Raising a lower bound a few operators at a time: two Ge–H σ bonds of methylgermane with its Ge–H8 bond stretched to 1.95 Å

Methylgermane (CH₆Ge, SMILES C[GeH3]), with its Ge–H8 bond stretched from 1.49 to 1.95 Å. Bond lengths in Å: Ge–H7 1.49. We keep 4 electrons in 4 localized RHF/def2-SVP orbitals, and freeze the other 40. Filled in the mean field: 1 = σ(Ge–H7), 2 = σ(Ge–H8). Empty: 3 = σ*(Ge–H8), 4 = σ*(Ge–H7).

Let a_p and b_p remove an up and a down electron from orbital p, and E_pq = a_p†a_q + b_p†b_q. Then H = Σ h_pq E_pq + ½ Σ (pq|rs) (E_pq E_rs − δ_qr E_ps) is defined by these rounded integrals, with h_pq = h_qp and (pq|rs) = (qp|rs) = (rs|pq). Any others are set to zero. That can drop small repulsion integrals, apart from their mean field, which we add to h. With that and the rounding, this H is only a model of the active space. Energies are in millihartree.
h11 = −1618, h22 = −1407, h33 = −1043, h44 = −952, h12 = −65, h13 = −42, h14 = 26, h23 = −20, h24 = −52, h34 = −75
(11|11) = 578, (11|22) = 242, (11|33) = 275, (11|44) = 484, (22|22) = 491, (22|33) = 430, (22|44) = 259, (33|33) = 417, (33|44) = 285, (44|44) = 452
(12|12) = 6, (13|13) = 16, (14|14) = 112, (23|23) = 116, (24|24) = 13, (34|34) = 18
(11|13) = −8, (11|14) = −85, (11|23) = 50, (11|24) = 34, (11|34) = 17, (22|12) = 10, (22|13) = 29, (22|14) = 32, (22|23) = −73, (22|24) = −4, (22|34) = 20, (33|12) = 8, (33|13) = 19, (33|14) = 35, (33|23) = −49, (33|24) = −2, (33|34) = 11, (44|13) = −5, (44|14) = −67, (44|23) = 50, (44|24) = 23, (44|34) = 10
(12|13) = 8, (12|14) = 11, (12|23) = 8, (12|24) = 6, (12|34) = 7, (13|14) = 10, (13|23) = −3, (13|24) = 6, (13|34) = 12, (14|23) = 9, (14|24) = −7, (14|34) = −5, (23|24) = 10, (23|34) = −6, (24|34) = 12

E₀ is the lowest energy of this finite-basis H for 4 electrons with total spin 0. ⟨H⟩ is linear in the moments γ_pq = ⟨E_pq⟩ and Γ(pq|rs) = ⟨E_pq E_rs⟩ − δ_qr γ_ps, the spin-free one- and two-electron reduced density matrices (RDMs). As H is real, we can take the state to be real, with γ_pq = γ_qp and Γ(pq|rs) = Γ(rs|pq) = Γ(qp|sr). Minimizing ⟨H⟩ over all values of the moments that meet a chosen set of necessary conditions is a semidefinite program, and gives a lower bound (the variational 2-RDM method, or bootstrap).

Our operators are the excitations E_pq, the triplet excitations M_pq = √6 b_p†a_q, the singlet pairs S_pq = b_q a_p + b_p a_q, the triplet pairs T_pq = √6 a_q a_p, the hole pairs S† and T†, and c_p = √2 a_p and c†. The square roots only clear fractions. Averaging a state over all directions of its spin leaves γ and Γ unchanged, so we always do so, for trial states too. Then γ and Γ determine the averages of our operators' products. Normal ordering gives
⟨E_pq†E_rs⟩ = δ_pr γ_qs + Γ(qp|rs)
⟨M_pq†M_rs⟩ = 3δ_pr γ_qs − Γ(qp|rs) − 2Γ(qs|rp)
⟨S_pq†S_rs⟩ = Γ(pr|qs) + Γ(ps|qr)
⟨T_pq†T_rs⟩ = Γ(pr|qs) − Γ(ps|qr)
⟨c_p†c_q⟩ = γ_pq
For holes, add 2δ_pq w_rs + 2δ_rs w_pq − δ_ps w_rq − δ_rq w_ps to each Γ(pq|rs), where w = δ − γ.

The N-representability conditions that we impose are:
- Sum rules, two for the number of electrons and one for the total spin: Σ γ_pp = 4, Σ_r Γ(pq|rr) = 3γ_pq and Σ_r Γ(pr|rq) = 0.
- Box bounds: 0 ≤ γ_pp ≤ 2, 0 ≤ Γ(pp|qq) ≤ 4, and any other γ is within ±1 and Γ within ±2.
- ⟨A†A⟩ ≥ 0 for each single operator A above.
- The square O†O has ⟨O†O⟩ ≥ 0 for every real combination O of the operators in a chosen basis, so that their moment matrix ⟨A†B⟩ is positive semidefinite. It has a block for each type of operator, and the constant 1 counts as type E. Complete blocks give the P (S, T), Q (S†, T†) and G (E, M) conditions.

This H is small enough to diagonalize, so we do that first. To make a trial state, we take the main kets of the exact lowest state, and optimize and round their amplitudes. This trial state, which we don't normalize, gives an upper bound. In its kets, pq creates the singlet pair a_p†b_q† + a_q†b_p†, and pp creates a_p†b_p†.
ψ = 500|11 22⟩ − 76|11 33⟩ − 45|22 44⟩ − 7|11 34⟩ + 7|33 44⟩ − 6|12 33⟩ + 5|11 23⟩ − 5|12 44⟩ − 5|22 33⟩ − 5|22 34⟩ − 4|11 44⟩ + 4|12 34⟩ + |24 33⟩
Its energy is U ≈ −4053.654, and its correlation energy, counted from its first ket, is 29. The orbitals hold 1.98, 1.95, 0.05 and 0.02 electrons. By the gap we mean U minus the lower bound, and by a gain or loss a rise or fall of the lower bound. We also solve with complete blocks beforehand, and use that bound and E₀ to judge our progress and decide when to stop.

We start with the operators that come nearest to annihilating ψ, those whose ⟨A†A⟩ in ψ is under 0.1 times its average over all states with this number and spin:
Block E: all but the constant, E11, E22, E31, E32, E41 and E42
Block M: all but M31, M32, M41 and M42
Block S: all but S11, S12 and S22
Block S†: all but S33†, S34† and S44†
Block T: all but T12 and T13
Block T†: all but T24† and T34†
Block c: c3, c4
Block c†: c1†, c2†
The bound is then −4725.

At each step we look for single operators or small groups that would rule out the current minimizer, and shortlist them, mainly by cheap estimates that use ψ. We try each candidate by solving again, and keep the one that raises the bound most per operator. Those that we show or work through are picked afterwards: the winner, and a sample that favours large gains and violations. Choices are made before rounding, and ties or very near ties are broken arbitrarily. Gains, losses and computed bounds follow from the rounded gaps, so a very small gain or loss shows as zero. Moments, matrix entries, weights and other diagnostics are each rounded from unrounded values, so they can disagree in the last digits, or show as zero when small. Numbers are computed in floating point unless they are called proved. Proved bounds are rounded outwards, and the windows between them come from the printed numbers, as do percentages. By the minimizer we mean the optimal moments, taken near their analytic centre if they aren't unique.

The dual solution is a certificate: it writes ⟨H⟩ as the bound plus nonnegative terms, such as weighted squares. A term's slack is its value in ψ, so the slacks add up to the gap and show where the bound, or ψ, falls short. In a tight certificate, an operator's square can therefore have a large weight only if the operator nearly annihilates ψ. A certificate's split into squares isn't unique, so squares that we quote in different places can come from different splits.

Step 1. The gap is 671. We try 23 candidates, and show 8.
Slack in each block or other part of the certificate, leaving out any that rounds to zero: box bounds 646, single operators 9, E 2, M 5, S 3, S† 5, c† 1.
Terms with most slack, taking at most one from each block: 112(2 + Γ(14|14)) has 204; 116(2 + Γ(23|23)) has 198.
(a) The minimizer has Γ(13|14) = −2 (−0.02 in ψ; coefficient 20 in ⟨H⟩, counting every term with this moment), Γ(13|13) = −2 (−0.02 in ψ; coefficient 16 in ⟨H⟩), Γ(11|11) = 2, Γ(33|33) = 0, Γ(33|34) = 0, Γ(33|44) = 0 and Γ(34|43) = 0. For O = S11 + S33 + S34,
⟨O†O⟩ = 2Γ(11|11) + 2Γ(33|33) + [Γ(33|44) + Γ(34|43)] + 4Γ(13|13) + 4Γ(13|14) + 4Γ(33|34) = 4.00 + 0.00 + 0.00 − 8.00 − 8.00 + 0.00 = −12.00, against 3.9 in ψ.
Adding S11 would constrain Γ(14|14), Γ(13|14) and Γ(13|13), whose box-bound terms have slack 204 + 40 + 32 = 276. It gains 285.
(b) The minimizer has γ23 = 1 (0.02 in ψ; coefficient −40 in ⟨H⟩), γ22 = 2 and γ33 = 0. For O = c3 − 0.4 c2,
⟨O†O⟩ = γ33 + 0.16γ22 − 0.8γ23 = 0.00 + 0.32 − 0.80 = −0.48, against 0.35 in ψ.
Adding c2 would constrain γ23 and γ24, whose box-bound terms have slack 1 + 1 = 2. It gains 4.
Gains from other candidates: E41 → 311; M32 → 305; M41 → 317; M42 → 152; S44† → 270; T34† → 4.
We keep M41, which moves an electron from σ(Ge–H7) to σ*(Ge–H7) and flips its spin. To see why M14 and M41 go together, note that M14|22 44⟩ = −M41|11 22⟩. These kets have amplitudes −45 and 500 in ψ, so they cancel in M14 − 0.09 M41. Its square averages to 0.0016 in ψ, against 0.050 for M14 alone. The new certificate has M41 in the square of M14 + 0.18 M13 + 0.16 M23 − 0.13 M41 + …, with weight 141, and its cross terms with M41 supply all of the coefficient 112 of Γ(14|14) in ⟨H⟩.

Step 2. The gap is 354. We try 25 candidates, and show 13.
Slack by part: box bounds 332, E 4, M 16, S 1, S† 1.
(a) The minimizer has Γ(24|24) = −2 (−0.02 in ψ; coefficient 13 in ⟨H⟩), Γ(23|23) = −2 (−0.30 in ψ; coefficient 116 in ⟨H⟩), Γ(22|22) = 1.95, Γ(33|33) = 0.00, Γ(34|34) = 0.00 and Γ(44|44) = 0.00. For O = S22 + S33 + S44,
⟨O†O⟩ = 2Γ(22|22) + 2Γ(33|33) + 2Γ(44|44) + 4Γ(23|23) + 4Γ(24|24) + 4Γ(34|34) = 3.90 + 0.00 + 0.00 − 8.00 − 8.00 + 0.00 = −12.10, against 2.8 in ψ.
Adding S22 would constrain Γ(23|23), Γ(23|24) and Γ(24|24), whose box-bound terms have slack 198 + 39 + 26 = 263. It gains 271.
(b) The minimizer has Γ(23|24) = −2 (−0.03 in ψ; coefficient 20 in ⟨H⟩). For A = M24 and B = M32,
⟨A†A⟩ = 3γ44 − 2Γ(22|44) − Γ(24|42) = 0.00
⟨A†B⟩ = −3Γ(23|24) = 6, ⟨B†B⟩ = 3γ22 − 2Γ(22|33) − Γ(23|32) = 5.92
So O = A − 0.6B has ⟨O†O⟩ = −5.1, against 2.0 in ψ.
Adding M32 would constrain Γ(23|23), Γ(23|24), Γ(14|23), Γ(13|23) and γ23, whose box-bound terms have slack 198 + 39 + 24 + 12 + 2 = 275. It gains 255.
(c) The minimizer has Γ(13|23) = 2 (0.02 in ψ; coefficient −6 in ⟨H⟩), Γ(23|24) = −2 (−0.03 in ψ; coefficient 20 in ⟨H⟩), γ22 = 1.98, γ33 = 0.02, γ44 = 0.02, Γ(13|31) = −0.02, Γ(13|42) = 0.00, Γ(23|32) = 0.00 and Γ(24|42) = −0.02. For O = E13 − E24 − E32,
⟨O†O⟩ = [γ33 + Γ(13|31)] + [γ44 + Γ(24|42)] + [γ22 + Γ(23|32)] − 2Γ(13|42) − 2Γ(13|23) + 2Γ(23|24) = 0.00 + 0.00 + 1.98 + 0.00 − 4.00 − 4.00 = −6.02, against 1.9 in ψ.
Adding E32 would constrain Γ(23|23), Γ(23|24), Γ(14|23), Γ(13|23) and γ23, whose box-bound terms have slack 198 + 39 + 24 + 12 + 2 = 275. It gains 266.
Gains from other candidates: the constant → 2; E22 → 2; E31 → 58; E42 → 78; M42 → 90; S11 → 33; S33† → 253; T12 → 20; T12 and T13 → 22; T34† → 20.
We keep S22, which takes a singlet pair from σ(Ge–H8). Note that S33|11 33⟩ = S22|11 22⟩. These kets have amplitudes −76 and 500 in ψ, so they cancel in S33 + 0.15 S22. Its square averages to 0.0016 in ψ, against 0.092 for S33 alone. The new certificate has S22 in the square of S33 + 0.2 S22 + 0.17 S34 + 0.11 S44 + …, with weight 145, and its cross terms with S22 supply all of the coefficient 116 of Γ(23|23) in ⟨H⟩.

In tables, O combines the new operators, and perhaps some already in the basis, so that its square has a negative average at the minimizer.

Step 3. The gap is 83.4. We try 19 candidates, and show 8.
Slack by part: box bounds 67, E 1, M 11, S 3, S† 1.
The off-diagonal moments that lower the minimizer's energy most, relative to ψ, are Γ(14|23) = −2 (−0.02 in ψ; coefficient 18 in ⟨H⟩), Γ(13|13) = −2 (−0.02 in ψ; coefficient 16 in ⟨H⟩), Γ(14|14) = −0.31 (−0.18 in ψ; coefficient 112 in ⟨H⟩) and Γ(13|23) = 2 (0.02 in ψ; coefficient −6 in ⟨H⟩).
The minimizer has Γ(13|13) = −2 (−0.02 in ψ; coefficient 16 in ⟨H⟩), γ11 = 1.94, γ33 = 0.07, Γ(11|33) = 0.11 and Γ(13|31) = −0.06. For O = M13 − 0.6 M31,
⟨O†O⟩ = [3γ33 − 2Γ(11|33) − Γ(13|31)] + 0.36[3γ11 − 2Γ(11|33) − Γ(13|31)] + 3.6Γ(13|13) = 0.05 + 2.04 − 7.20 = −5.11, against 2.0 in ψ.
Adding M31 would constrain Γ(13|13), Γ(14|23) and Γ(13|23), whose box-bound terms have slack 32 + 24 + 12 = 68. It gains 67.9.
Other candidates:
add | O | ⟨O†O⟩ | in ψ | gain
E31 | E13 + 0.6 E31 | −1.7 | 0.67 | 52.3
E41 | E23 + 0.6 E41 | −1.6 | 0.74 | 21.4
E42 | E13 − 0.3 E42 | −0.25 | 0.18 | 10.4
M32 | M13 + 0.6 M32 | −5.1 | 2.0 | 14.2
M42 | M13 − 0.5 M42 | −1.8 | 1.4 | 24.4
S12 | S33 − 0.8 S12 | −5.0 | 1.3 | 29.7
S33† | S11† + 0.6 S33† | −3.4 | 1.4 | 51.5
We keep M31, which moves an electron from σ(Ge–H7) to σ*(Ge–H8) and flips its spin.

If a square averages to −v at the minimizer, forcing it up to zero should raise the bound by about kv²/2, where k is its stiffness. A new operator often gains more than that, since it allows other squares too. One extra solve gives the stiffness of every square: 1/k = gᵀ(∇²Φ)⁻¹g, where g is the gradient of that average with respect to the independent moments, and Φ = −μ Σ log det is the interior-point solver's barrier, summed over the blocks and scalar inequalities, at the central path's point with μ = gap/200. These estimates can be a poor guide, so we leave them out at steps where box bounds account for much of the gap, and out of a step's table, or its set of worked examples, if that has an estimate far above the gap.

Step 4. The gap is 15.51. We try 23 candidates, and show 8.
Terms with most slack: the square of M12 − 0.72 M13 − 0.66 M14 − 0.49 M21 + … with weight 32 has 4.4; the square of S33 − 0.34 S14 + 0.21 S22 + 0.2 S34 + … with weight 127 has 1.9.
(a) The minimizer has Γ(22|22) = 1.885 (1.95 in ψ), Γ(23|23) = −0.36 (−0.30 in ψ; coefficient 116 in ⟨H⟩), γ22 = 1.937, γ33 = 0.07 and Γ(33|33) = 0.07. For O = S22† + 0.2 S33†,
⟨O†O⟩ = [4 − 4γ22 + 2Γ(22|22)] + 0.04[4 − 4γ33 + 2Γ(33|33)] + 0.8Γ(23|23) = 0.022 + 0.154 − 0.288 = −0.112, against 0.011 in ψ.
Adding S33† would give the enlarged matrix the lowest eigenvalue −0.14, whose eigenvector's square has stiffness 290, which suggests a gain of 2.8. It gains 7.48.
(b) The minimizer has Γ(24|24) = −0.21 (−0.02 in ψ; coefficient 13 in ⟨H⟩), γ44 = 0.05, Γ(34|34) = 0.04 and Γ(44|44) = 0.04. For O = S22† + 0.2 S33† + 0.1 S44†,
⟨O†O⟩ = [4 − 4γ22 + 2Γ(22|22)] + 0.04[4 − 4γ33 + 2Γ(33|33)] + 0.01[4 − 4γ44 + 2Γ(44|44)] + 0.8Γ(23|23) + 0.4Γ(24|24) + 0.08Γ(34|34) = 0.022 + 0.154 + 0.039 − 0.288 − 0.084 + 0.003 = −0.154, against 0.044 in ψ.
Adding S33† and S44† would give eigenvalue −0.23 and stiffness 170, so we expect 4.5. They gain 9.83, and separately they gain 7.48 and 3.75.
Gains from other candidates: E11 and E22 → 5.09; E31, E32 and E41 → 1.01; E31, E32 and E42 → 1.40; M32 → 1.63; S11 → 3.15; S44† → 3.75.
We keep S33†, which puts a singlet pair into σ*(Ge–H8). Note that S22†|11 33⟩ = S33†|11 22⟩. These kets have amplitudes −76 and 500 in ψ, so they cancel in S22† + 0.15 S33†. Its square averages to 0.0018 in ψ, against 0.092 for S22† alone. The new certificate has S33† in the square of S22† − 0.36 S23† − 0.19 S14† + 0.15 S33† + …, with weight 86, and its cross terms with S33† supply 53 of the coefficient 116 of Γ(23|23) in ⟨H⟩.

Step 5. The gap is 8.03. We try 18 candidates.
Slack by part: E 0.1, M 5.8, S 0.9, S† 0.8, T 0.2, T† 0.2.
Terms with most slack: the square of M24 − 0.53 M14 − 0.43 M34 + 0.37 M13 + … with weight 40 has 2.9; the square of S33 − 0.57 S23 − 0.53 S14 + 0.39 S34 + … with weight 56 has 0.8.
Off the diagonal, the energy is lowered most by Γ(14|14) = −0.24 (−0.18 in ψ; coefficient 112 in ⟨H⟩), Γ(11|24) = −0.08 (0.00 in ψ; coefficient 68 in ⟨H⟩) and Γ(14|23) = −0.24 (−0.02 in ψ; coefficient 18 in ⟨H⟩).
As a check, we then solve for each operator not yet in block E, with these gains: the constant → 0.00; E11 → 0.00; E22 → 0.00; E31 → 0.01; E32 → 0.21; E41 → 0.20; E42 → 0.00.
And for each not yet in block M: M32 → 0.08; M42 → 1.51.
And for each not yet in block S: S11 → 1.31; S12 → 0.44.
And for each not yet in block S†: S34† → 0.58; S44† → 2.35.
And for each not yet in block T: T12 → 0.09; T13 → 0.32.
And for each not yet in block T†: T24† → 0.32; T34† → 0.09.
The best of these is also the best of our candidates. We keep S44†, which puts a singlet pair into σ*(Ge–H7). Note that S11†|22 44⟩ = S44†|11 22⟩. These kets have amplitudes −45 and 500 in ψ, so they cancel in S11† + 0.09 S44†. Its square averages to 0.0012 in ψ, against 0.033 for S11† alone. The new certificate has S44† in the square of S11† − 0.52 S14† − 0.2 S12† + 0.11 S44† + …, with weight 95, and its cross terms with S44† supply 42 of the coefficient 112 of Γ(14|14) in ⟨H⟩.

Step 6. The gap is 5.68. We try 17 candidates, and show 8.
Terms with most slack: the square of M24 − 0.16 M33 + 0.16 M13 − 0.14 M23 + … with weight 41 has 2.0; the square of E34 + 0.56 E12 − 0.37 E33 + 0.34 E44 + … with weight 15 has 0.5.
(a) The minimizer has Γ(14|23) = −0.32 (−0.02 in ψ; coefficient 18 in ⟨H⟩) and Γ(34|43) = −0.019 (0.000 in ψ; coefficient 18 in ⟨H⟩). For A = S34, B = S14, C = S33 and D = S12,
⟨A†A⟩ = Γ(33|44) + Γ(34|43) = 0.0246
⟨A†B⟩ = Γ(13|44) + Γ(14|43) = −0.0018, ⟨B†B⟩ = Γ(11|44) + Γ(14|41) = 0.001
⟨A†C⟩ = 2Γ(33|34) = 0.013, ⟨B†C⟩ = 2Γ(13|43) = 0.001, ⟨C†C⟩ = 2Γ(33|33) = 0.10
⟨A†D⟩ = Γ(13|24) + Γ(14|23) = −0.225, ⟨B†D⟩ = Γ(11|24) + Γ(12|41) = −0.024, ⟨C†D⟩ = 2Γ(13|23) = 0.06, ⟨D†D⟩ = Γ(11|22) + Γ(12|21) = 1.95
So O = A + 0.6B − 0.2C + 0.1D has ⟨O†O⟩ = −0.0094, against 0.014 in ψ.
Adding S12 would give eigenvalue −0.0093 and stiffness 1700, so we expect 0.07. It gains 0.19.
(b) The minimizer has Γ(14|23) = −0.32 (−0.02 in ψ; coefficient 18 in ⟨H⟩), γ22 = 1.95, γ33 = 0.05, γ44 = 0.025, Γ(14|32) = 0.003, Γ(14|41) = 0.000, Γ(23|23) = −0.30 and Γ(23|32) = 0.00. For O = E14 + 0.7 E23 + 0.3 E32,
⟨O†O⟩ = [γ44 + Γ(14|41)] + 0.49[γ33 + Γ(23|32)] + 0.09[γ22 + Γ(23|32)] + 1.4Γ(14|32) + 0.6Γ(14|23) + 0.42Γ(23|23) = 0.025 + 0.025 + 0.176 + 0.004 − 0.192 − 0.126 = −0.088, against 0.085 in ψ.
Adding E32 would give eigenvalue −0.060 and stiffness 210, so we expect 0.38. It gains 0.75.
Gains from other candidates: E32 and E41 → 1.07; M42 → 0.32; S11 → 0.64; S34† → 0.63; T12 → 0.09; T24† → 0.31.
We keep E32, which moves an electron from σ(Ge–H8) to σ*(Ge–H8). Note that E23|11 33⟩ = E32|11 22⟩. These kets have amplitudes −76 and 500 in ψ, so they cancel in E23 + 0.15 E32. Its square averages to 0.0012 in ψ, against 0.046 for E23 alone. The new certificate has E32 in the square of E34 + 0.75 E23 + 0.68 E24 + 0.64 E14 + 0.19 E32 + …, with weight 20, and its cross terms with E32 supply 4.9 of the coefficient 18 of Γ(14|23) in ⟨H⟩.

Step 7. The gap is 4.93. We try 15 candidates, and show 7.
(a) The minimizer has Γ(14|23) = −0.15 (−0.02 in ψ; coefficient 18 in ⟨H⟩) and Γ(13|24) = −0.07 (−0.02 in ψ; coefficient 12 in ⟨H⟩). For A = S12†, B = S22† and C = S34†,
⟨A†A⟩ = 2 − γ11 − γ22 + Γ(11|22) + Γ(12|21) = 0.017
⟨A†B⟩ = −2γ12 + 2Γ(12|22) = −0.017, ⟨B†B⟩ = 4 − 4γ22 + 2Γ(22|22) = 0.10
⟨A†C⟩ = Γ(13|24) + Γ(14|23) = −0.22, ⟨B†C⟩ = 2Γ(23|24) = −0.15, ⟨C†C⟩ = 2 − γ33 − γ44 + Γ(33|44) + Γ(34|43) = 1.95
So O = A + 0.3B + 0.1C has ⟨O†O⟩ = −0.018, against 0.016 in ψ.
Adding S34† would give eigenvalue −0.030 and stiffness 2000, so we expect 0.90. It gains 1.43.
(b) The minimizer has Γ(14|23) = −0.15 (−0.02 in ψ; coefficient 18 in ⟨H⟩). For A = E14, B = E23, C = E32 and D = E41,
⟨A†A⟩ = γ44 + Γ(14|41) = 0.024
⟨A†B⟩ = Γ(14|32) = 0.018, ⟨B†B⟩ = γ33 + Γ(23|32) = 0.055
⟨A†C⟩ = Γ(14|23) = −0.153, ⟨B†C⟩ = Γ(23|23) = −0.31, ⟨C†C⟩ = γ22 + Γ(23|32) = 1.95
⟨A†D⟩ = Γ(14|14) = −0.200, ⟨B†D⟩ = Γ(14|23) = −0.15, ⟨C†D⟩ = Γ(14|32) = 0.02, ⟨D†D⟩ = γ11 + Γ(14|41) = 1.98
So O = A + 0.9B + 0.2C + 0.2D has ⟨O†O⟩ = −0.047, against 0.027 in ψ.
Adding E41 would give eigenvalue −0.027 and stiffness 1100, so we expect 0.40. It gains 0.32.
Gains from other candidates: E42 → 0.07; M32 → 0.70; S11 → 0.78; T13 → 0.64; T24† → 0.64.
We keep S34†, which puts a singlet pair into σ*(Ge–H8) and σ*(Ge–H7). The new certificate has S34† in the square of S12† + 0.9 S22† + 0.64 S11† + 0.13 S34† + …, with weight 42, and its cross terms with S34† supply 11 of the coefficient 12 of Γ(13|24) in ⟨H⟩.

Step 8. The gap is 3.50. We try 14 candidates, and show 7.
Slack by part: E 0.73, M 1.13, S 0.40, S† 0.96, T 0.14, T† 0.14.
(a) The minimizer has Γ(14|23) = −0.16 (−0.02 in ψ; coefficient 18 in ⟨H⟩). For A = E14, B = E32 and C = E41,
⟨A†A⟩ = γ44 + Γ(14|41) = 0.024
⟨A†B⟩ = Γ(14|23) = −0.164, ⟨B†B⟩ = γ22 + Γ(23|32) = 1.95
⟨A†C⟩ = Γ(14|14) = −0.201, ⟨B†C⟩ = Γ(14|32) = 0.02, ⟨C†C⟩ = γ11 + Γ(14|41) = 1.98
So O = A + 0.1B + 0.1C has ⟨O†O⟩ = −0.0093, against 0.017 in ψ.
Adding E41 would give eigenvalue −0.031 and stiffness 2400, so we expect 1.2. It gains 0.62.
(b) The minimizer has Γ(14|14) = −0.201 (−0.178 in ψ; coefficient 112 in ⟨H⟩), Γ(44|44) = 0.0137 (0.0166 in ψ) and Γ(11|11) = 1.97. For O = S44 + 0.1 S11,
⟨O†O⟩ = 2Γ(44|44) + 0.02Γ(11|11) + 0.4Γ(14|14) = 0.0274 + 0.0394 − 0.0804 = −0.0136, against 0.0014 in ψ.
Adding S11 would give eigenvalue −0.023 and stiffness 2100, so we expect 0.56. It gains 0.73.
(c) The minimizer has Γ(12|33) = 0.014 (0.007 in ψ; coefficient 16 in ⟨H⟩) and Γ(11|34) = 0.013 (0.008 in ψ; coefficient 34 in ⟨H⟩). For A = T14, B = T23 and C = T13,
⟨A†A⟩ = Γ(11|44) − Γ(14|41) = 0.000
⟨A†B⟩ = Γ(12|43) − Γ(13|42) = −0.0001, ⟨B†B⟩ = Γ(22|33) − Γ(23|32) = 0.001
⟨A†C⟩ = Γ(11|34) − Γ(13|41) = 0.021, ⟨B†C⟩ = Γ(12|33) − Γ(13|32) = 0.022, ⟨C†C⟩ = Γ(11|33) − Γ(13|31) = 0.12
So O = A + B − 0.3C has ⟨O†O⟩ = −0.014, against 0.0053 in ψ.
Adding T13 would give eigenvalue −0.010 and stiffness 5800, so we expect 0.29. It gains 0.45.
Gains from other candidates: the constant → 0.02; M42 → 0.07; S12 → 0.48; T24† → 0.45.
We keep S11, which takes a singlet pair from σ(Ge–H7).

Step 9. The gap is 2.774. We try 13 candidates.
Terms with most slack: the square of E34 − E12 + 0.89 E14 + 0.87 E23 + … with weight 12 has 0.7; the square of S12† + 0.39 S14† + 0.17 S23† − 0.09 S11† + … with weight 68 has 0.6.
Off the diagonal, the energy is lowered most by Γ(14|23) = −0.14 (−0.02 in ψ; coefficient 18 in ⟨H⟩), Γ(14|14) = −0.194 (−0.178 in ψ; coefficient 112 in ⟨H⟩), Γ(11|14) = 0.010 (0.000 in ψ; coefficient −170 in ⟨H⟩) and Γ(11|24) = −0.015 (−0.001 in ψ; coefficient 68 in ⟨H⟩).
As a check, we then solve for each operator not yet in block E, with these gains: the constant → 0.020; E11 → 0.020; E22 → 0.021; E31 → 0.017; E41 → 0.562; E42 → 0.002.
And for each not yet in block M: M32 → 0.349; M42 → 0.021.
And for each not yet in block S: S12 → 0.354.
And for each not yet in block T: T12 → 0.008; T13 → 0.519.
And for each not yet in block T†: T24† → 0.519; T34† → 0.008.
The best of these is also the best of our candidates. We keep E41, which moves an electron from σ(Ge–H7) to σ*(Ge–H7).

Step 10. The gap is 2.212. We try 13 candidates, and show 5.
add | lowest eigenvector of the enlarged matrix | eigenvalue −v | eigenvector's square in ψ | k | kv²/2 | gain
E11, E22 | 0.4 E44 + 0.4 E11 − 0.4 E22 − 0.4 E33 + … | −0.0053 | 0.0020 | 30000 | 0.42 | 0.617
M32 | 0.7 M23 + 0.7 M14 − 0.1 M32 − 0.09 M41 + … | −0.060 | 0.0082 | 640 | 1.2 | 0.664
S12 | 0.7 S33 − 0.5 S34 + 0.5 S44 − 0.09 S12 + … | −0.010 | 0.0053 | 6400 | 0.32 | 0.330
T13 | 0.7 T14 + 0.6 T23 − 0.3 T24 − 0.2 T13 + … | −0.0068 | 0.0032 | 10000 | 0.23 | 0.357
T24† | 0.7 T23† + 0.6 T14† + 0.3 T13† + 0.2 T24† + … | −0.0068 | 0.0032 | 10000 | 0.23 | 0.357
We keep M32, which moves an electron from σ(Ge–H8) to σ*(Ge–H8) and flips its spin. The new certificate has M32 in the square of M23 − 0.65 M22 + 0.46 M14 − 0.16 M32 + …, with weight 16, and its cross terms with M32 supply 4.5 of the coefficient 12 of Γ(13|24) in ⟨H⟩.

Step 11. The gap is 1.548. We try 14 candidates, and show 6.
Slack by part: E 0.63, M 0.22, S 0.26, S† 0.22, T 0.11, T† 0.11.
Terms with most slack: the square of E14 − 0.64 E12 + 0.59 E34 − 0.37 E43 + … with weight 34 has 0.56; the square of M22 + 0.73 M33 + 0.27 M44 + 0.17 M12 + … with weight 79 has 0.15.
add | eigenvector | −v | in ψ | k | kv²/2 | gain
1, E11 | 0.4 E12 − 0.4 E34 − 0.3 E44 + 0.6 + … | −0.0021 | 0.0049 | 190000 | 0.42 | 0.791
1, E22 | 0.4 E12 − 0.4 E34 + 0.3 E33 − 0.6 + … | −0.0021 | 0.0050 | 190000 | 0.42 | 0.791
E11, E22 | 0.4 E44 − 0.4 E33 + 0.4 E11 − 0.4 E22 + … | −0.0058 | 0.0029 | 37000 | 0.62 | 0.791
S12 | 0.7 S44 + 0.6 S33 − 0.3 S34 − 0.06 S12 + … | −0.0062 | 0.0019 | 11000 | 0.21 | 0.251
T13 | 0.7 T14 + 0.6 T23 − 0.3 T24 − 0.2 T13 + … | −0.0059 | 0.0021 | 15000 | 0.26 | 0.394
T24† | 0.7 T23† + 0.6 T14† + 0.3 T13† + 0.2 T24† + … | −0.0059 | 0.0021 | 15000 | 0.26 | 0.394
We keep the constant and E11. The sum E11 + E44 counts the electrons in σ(Ge–H7) and σ*(Ge–H7) together, and that number fluctuates much less than its parts: its variance is 0.0017 in ψ, against 0.034 for E11 alone. The new certificate has E11 in the square of E44 + E11 − 0.28 E12 − 2 + …, with weight 209.

With 12 operators added, the bound is −4054.411 and the gap is 0.757. We stop here, because little is left to gain in this way.

To judge what completing one block would gain, we can add up kv²/2 over the negative eigenvectors that it would have at the last minimizer:
block | lowest eigenvalue | Σ kv²/2 | gain
E | −0.0013 | 0.13 | 0.126
M | −0.0030 | 0.075 | 0.121
S | −0.0027 | 0.064 | 0.079
T | −0.0026 | 0.085 | 0.047
T† | −0.0026 | 0.085 | 0.047
Completing every block, which gives all of P, Q and G, would leave a gap of 0.500. Adding the T1 and T2 conditions as well, ⟨O†O + OO†⟩ ≥ 0 for every cubic O, would leave 0.055.

To see which of the first 10 choices still matter, we take each out of the final basis in turn:
operators | gain when added | loss if removed now
M41 | 317 | 0.650
S22 | 271 | 0.396
M31 | 67.9 | 0.070
S33† | 7.48 | 0.733
S44† | 2.35 | 0.466
E32 | 0.75 | 1.771
S34† | 1.43 | 0.304
S11 | 0.73 | 0.313
E41 | 0.562 | 0.993
M32 | 0.664 | 0.838

Call an orbital full if it holds over 1.5 electrons in ψ, empty if under 0.5, and otherwise half-full. This is what the bound loses when a whole class of operators is taken out of the basis, leaving aside the constant and any linear operators:
block | takes electrons from | puts them into | operators | loss
E | full | full | 3 | 1.069
E | empty | full | 4 | 3.66
E | full | empty | 2 | 3.66
E | empty | empty | 4 | 1.091
M | full | full | 4 | 0.226
M | empty | full | 4 | 1.564
M | full | empty | 3 | 1.531
M | empty | empty | 4 | 0.246
S | full, full | – | 2 | 0.680
S | empty, full | – | 4 | 0.338
S | empty, empty | – | 3 | 0.814
S† | – | full, full | 3 | 1.188
S† | – | empty, full | 4 | 0.507
S† | – | empty, empty | 3 | 1.091
T | empty, full | – | 3 | 0.000
T | empty, empty | – | 1 | 0.000
T† | – | full, full | 1 | 0.000
T† | – | empty, full | 3 | 0.000

A cheaper search takes the candidate with the highest score per operator at each step, without trying the others. Let −v be the lowest eigenvalue that the candidate's block would have at the minimizer, and s the average in ψ of that eigenvector's square. To offset the factors √6, we divide the violations in blocks M, T and T† by 3 before comparing them. From the same start, each score picks up to 12 operators, and stops sooner if it finds no candidate that fits. These are its picks, and the gap after each:
By the violation v: S12 → 578; S22 → 299.3; S11 → 22.87; E32 → 11.17; S33† → 5.62; S44† → 3.22; E41 → 2.797; M32 and M41 → 1.905; S34† → 1.298; E11 and E22 → 0.717.
By the relative violation v/(v + s): S34† → 538; S12 → 498; S33† → 252.7; S44† → 18.85; S22 → 15.57; S11 → 14.36; E32 → 2.541; T13 → 2.438; E41 → 2.191; M32 → 1.551; M41 → 1.078; M42 → 1.026.
By their product v²/(v + s): S34† → 538; S33† → 280.5; S44† → 19.15; E32 → 7.51; S22 → 4.37; S11 → 2.881; E41 → 2.477; M32 and M41 → 1.581; S12 → 1.298; E11 and E22 → 0.717.
The search above left 0.757 after 12 operators.

The sum-of-squares certificate for the conditions that we chose, rounded to rational numbers and verified in exact arithmetic, proves E₀ ≥ −4054.412. These are some of its main squares:
weight | operator | slack
209 | E44 + E11 − 0.28 E12 − 2 + … | 0.18
193 | E14 + 0.14 E13 − 0.14 E24 + 0.1 E41 + … | 0.11
105 | S22† − 0.74 S23† + 0.15 S33† − 0.08 S24† + … | 0.04
88 | S11† − 0.21 S14† − 0.15 S12† + 0.12 S23† + … | 0.02
87 | M22 + 0.55 M33 + 0.4 M44 − 0.38 M14 + … | 0.12
54 | M14 + 0.38 M44 − 0.31 M33 − 0.09 M41 + … | 0.09
The sum E11 + E44 counts the electrons in σ(Ge–H7) and σ*(Ge–H7) together, and that number fluctuates much less than its parts: its variance is 0.0017 in ψ, against 0.034 for E44 alone.

With the trial state, we have proved −4054.412 ≤ E₀ ≤ −4053.653, a window of 0.759, or 2.6% of ψ's correlation energy. Our earlier diagonalization gave E₀ ≈ −4053.709, so the lower bound is off by 0.703 and the upper by 0.056.